Stretching zero-point energy of trifluorostibine

Consider the 3 bonds of trifluorostibine (SMILES [F][Sb]([F])[F]), leaving out all other motion: 1, 2 and 3 are Sb–F (1.903 Å, a = 1.77 Å⁻¹). With Δrᵢ a bond's extension and aᵢ its Morse parameter, let xᵢ = aᵢΔrᵢ ∈ ℝ, pᵢ = −i∂/∂xᵢ and yᵢ = 1 − exp(−xᵢ). Wilson's kinetic matrix and B3LYP/def2-TZVPP force constants, rounded and without couplings under 0.4%, give symmetric matrices g and f. In cm⁻¹, H = p·gp + y·fy, with

p·gp = 3.22(p₁² + p₂² + p₃²) − 0.077(p₁p₂ + p₁p₃ + p₂p₃),
y·fy = 30800(y₁² + y₂² + y₃²) + 2100(y₁y₂ + y₁y₃ + y₂y₃).

Bound its lowest eigenvalue E. All claims are about this model, not about experiment.

Bounds, including any figure marked "at least" or "at most", are rounded outwards (lower ones down, upper ones up); within lower bounds, ε and d·η/2 are rounded up, and the bonds' energies down, while the full N is shrunk slightly. The percentages below come from the printed numbers.

Uncoupled, each bond would be a Morse oscillator with energy √(gᵢᵢfᵢᵢ) − gᵢᵢ/4, in all 3·314.1172 = 942.3516. Since |2gᵢⱼpᵢpⱼ| ≤ ε(gᵢᵢpᵢ² + gⱼⱼpⱼ²) for ε = |gᵢⱼ|/√(gᵢᵢgⱼⱼ), and likewise for f, paying for the cross terms leaves the shares (0.976, 0.976, 0.976) of the gᵢᵢ and (0.93, 0.93, 0.93) of the fᵢᵢ. So E ≥ 3·299.24 = 897.72, and with one quantum in bond 1 the next level is at least 1491.5.

Completing a square with any vector field F(x) gives p·gp ≥ div F − F·g⁻¹F. Take F = N(y − η) for a matrix N with diagonal d, so that div F = Σdᵢ(1 − yᵢ), and put η = f⁻¹d/2. What remains is a quadratic form, and

E ≥ tr N − d·η/2 whenever f − Nᵀg⁻¹N ⪰ 0.

For N = diag(311.3, 311.3, 311.3) that matrix has the pivots 696, 19.9, 15.0, and E ≥ 933.9 − 2.21. The choice N = √(gf) makes the matrix vanish. Its trace is half the sum of the harmonic frequencies 622.7, 622.7, 643.1, which before their rounding is at least 944.27099. It has d = (314.76, 314.76, 314.76) and η = (0.00478, 0.00478, 0.00478), whose unrounded values give d·η/2 ≤ 2.25848. A rounded version that passes the test exactly is N = [314.75, 3.4, 3.4; 3.4, 314.75, 3.4; 3.4, 3.4, 314.75], which gives 941.991.

From above, take the product of exp(−bᵢ(1 − mᵢ)xᵢ + bᵢyᵢ), with b = (97.8, 97.8, 97.8) and means ⟨y⟩ = m = (0.00479, 0.00479, 0.00479). Its energy is 470.111 (kinetic) + 470.130 (variances) + 2.265 (m·fm). Ritz's method multiplies it by polynomials in y. Each distance below is to the best opposite bound, 942.013381 or 942.013382, relative to the anharmonic correction 2.25848.

method | bound | distance | time
N diagonal | ≥ 931.69 | 457% | 20 ms
N full (9 entries) | ≥ 942.01251 | 0.039% | 2 ms
degree 0 (1 function) | ≤ 942.51 | 22% | 20 ms
degree 2 (10 functions) | ≤ 942.0155 | 0.094% | 20 ms
degree 4 (35 functions) | ≤ 942.013388 | 0.00031% | 20 ms
degree 6 (84 functions) | ≤ 942.013382 | 4.4×10⁻⁵% | 30 ms

Temple's inequality, with the variance 3.184×10⁻⁵ at degree 6 and the next level's bound 1491.5, gives E ≥ 942.013381. That beats the full N. So 942.013381 ≤ E ≤ 942.013382 for trifluorostibine, and the uncoupled value is too high by at least 0.33.

Relative to the diagonal, bonds 1 and 2 are coupled by −0.012 in g and 0.034 in f, and their y's have correlation −0.022 in the Ritz state. Ignoring it in every pair costs at most 11 from below (N diagonal) and at most 0.50 from above (a product).

Gaps and ratios use the printed bounds unless stated. Intermediate decimals and uncertified values are each rounded from full precision. The final lower bound is from Temple's inequality. The rounded N that is printed proves less.